Lowest level of a quantum-well structure with 500 meV barriers

In this cross-section the outer rectangles reach to infinity. The inner columns are 4, 5 and 3 nm wide, and the inner rows, from the top, 5 and 3 nm high.

  1    2   [3]   4    5
  6   [7]  [8]  [9]  10
 11  [12] [13] [14] [15]
 16  [17]  18   19   20

Brackets mark the well material, with V = 0 and effective mass m = 0.04. Elsewhere V = 500 meV and m = 0.08. Bound the lowest level E of −∇·c∇ + V in the plane, where c = (38.1/m) meV·nm², and its binding energy below the continuum of the quantum wells. Then bound the probabilities of some well-occupied rectangles.

Bounds, including those on the binding energy and probabilities, are rounded outwards (lower ones down, upper ones up). Gaps, binding energies and the probabilities' ranges come from the printed bounds.

In meV and nm, c = 952.5 in the well and 476.3 outside. Motion along any one column or row costs at least that line's one-dimensional lowest level ε.

line | well widths | ε ≥
column 1, 6, 11, 16 | no well | 500
column 2, 7, 12, 17 | unbounded | 0
column 3, 8, 13, 18 | unbounded | 0
column 4, 9, 14, 19 | 8 nm | 67.1
column 5, 10, 15, 20 | 3 nm | 207
row 1, 2, 3, 4, 5 | 5 nm | 121.8
row 6, 7, 8, 9, 10 | 12 nm | 37.3
row 11, 12, 13, 14, 15 | unbounded | 0
row 16, 17, 18, 19, 20 | 4 nm | 156

The outermost lines put the continuum's edge between 121.880 and 121.881. With ε as the potential along the other axis, and the smaller c throughout, the adiabatic bound is E ≥ 29.4 by columns and 54.7 by rows. Hard walls around a 12×8 nm rectangle give E ≤ 952.5×13π²/576 ≤ 212.2, too high to show binding.

Hersch's method gives each shared border its own number p, and adds p∫ψ² over that border to the energy on one side and −p∫ψ² on the other, which changes nothing in total. Each rectangle then separates into intervals with these Robin coefficients at their ends (c∂ψ/∂n + pψ = 0), and E is at least the lowest rectangle's level. The table gives each interval's two coefficients and its ground state, with rounded constants and coordinates measured within the rectangle, and adds up the exact levels, each rounded down.

rectangle | x ends: ground state | y ends: ground state | level ≥
1 | (open, −195): exp(0.409x) | (−400, open): exp(−0.840y) | 500 − 79.9 − 336.0 = 84.1
2 | (195, −345): cosh(0.726x + 0.64) | (−280, open): exp(−0.588y) | 500 − 250.8 − 164.7 = 84.5
3 | (345, 370): cos(0.336x − 0.82) | (−155, open): exp(−0.163y) | 107.5 − 25.3 = 82.2
4 | (−370, 350): cosh(0.777(3−x) + 1.8) | (−245, open): exp(−0.514y) | 500 − 287.8 − 126.1 = 86.1
5 | (−350, open): exp(−0.735x) | (−275, open): exp(−0.577y) | 500 − 257.3 − 158.8 = 83.9
6 | (open, −465): exp(0.976x) | (35, 400): sin(0.295(5−y) + 0.34) | 500 − 454.1 + 41.5 = 87.4
7 | (465, −95): sin(0.178x + 0.35) | (60, 280): cos(0.233y − 0.26) | 30.0 + 51.6 = 81.6
8 | (95, 130): cos(0.207x − 0.45) | (75, 155): cos(0.206y − 0.36) | 40.6 + 40.5 = 81.1
9 | (−130, 425): sin(0.179(3−x) + 0.38) | (75, 245): cos(0.232y − 0.33) | 30.6 + 51.4 = 82.0
10 | (−425, open): exp(−0.892x) | (−140, 275): sinh(0.282(5−y) + 0.53) | 500 − 379.3 − 38.0 = 82.7
11 | (open, −450): exp(0.945x) | (75, −35): cos(0.123y − 0.91) | 500 − 425.2 + 7.2 = 82.0
12 | (450, −35): sin(0.238x + 0.47) | (195, −60): cos(0.173y − 0.87) | 53.8 + 28.5 = 82.3
13 | (35, 110): cos(0.166x − 0.22) | (395, −75): sin(0.243y + 0.53) | 26.0 + 56.0 = 82.0
14 | (−110, 255): sin(0.131(3−x) + 0.46) | (470, −75): sin(0.263y + 0.49) | 16.3 + 66.0 = 82.3
15 | (−255, open): exp(−0.268x) | (430, 140): cos(0.400y − 0.85) | −68.3 + 152.0 = 83.7
16 | (open, −440): exp(0.924x) | (open, −75): exp(0.157y) | 500 − 406.6 − 11.9 = 81.5
17 | (440, 195): cos(0.358x − 0.91) | (open, −195): exp(0.205y) | 121.9 − 40.0 = 81.9
18 | (−195, −55): cosh(0.429(5−x) − 0.28) | (open, −395): exp(0.829y) | 500 − 87.8 − 327.7 = 84.5
19 | (55, 115): cos(0.326x − 0.34) | (open, −470): exp(0.987y) | 500 + 50.6 − 463.9 = 86.7
20 | (−115, open): exp(−0.241x) | (open, −430): exp(0.903y) | 500 − 27.8 − 388.3 = 83.9

Hence E ≥ 81.1, set by rectangle 8. Subdividing tightens this. Each row below uses the optimal p on its grid for the lower bound, and Rayleigh–Ritz with piecewise biquadratic functions for the upper one. Those end in exponential tails.

parts per inner side | per open side | numbers p | lower | upper | gap/binding | time
1 | 1 | 31 | 82.00 | 95.79 | 38% | 5 ms
2 | 2 | 142 | 84.40 | 85.81 | 3.9% | 20 ms
4 | 4 | 604 | 85.01 | 85.38 | 1.0% | 40 ms
8 | 8 | 2488 | 85.233 | 85.323 | 0.25% | 0.3 s
16 | 17 | 10676 | 85.295 | 85.318 | 0.063% | 2.2 s

It binds by 36.562 to 36.586 meV (the table divides by the first), where the adiabatic bound allows 67.2 and the certificate 40.8.

Add a potential ±v where the ground state has probability P. As a trial state it gives E(±v) ≤ E ± vP, so with E ≤ 85.318, Hersch's lower bounds on E(+v) and E(−v) confine P.

place | v | E(+v) ≥ | E(−v) ≥ | proved range of P | best trial state
8 | 5 | 86.922 | 83.515 | 32.0% to 36.1% | 34.1%
7 | 5 | 85.886 | 84.559 | 11.3% to 15.2% | 13.3%
13 | 5 | 85.883 | 84.569 | 11.3% to 15.0% | 13.2%
3 | 5 | 85.802 | 84.618 | 9.6% to 14.0% | 11.8%
the barrier | 5 | 85.495 | 84.969 | 3.5% to 7.0% | 5.3%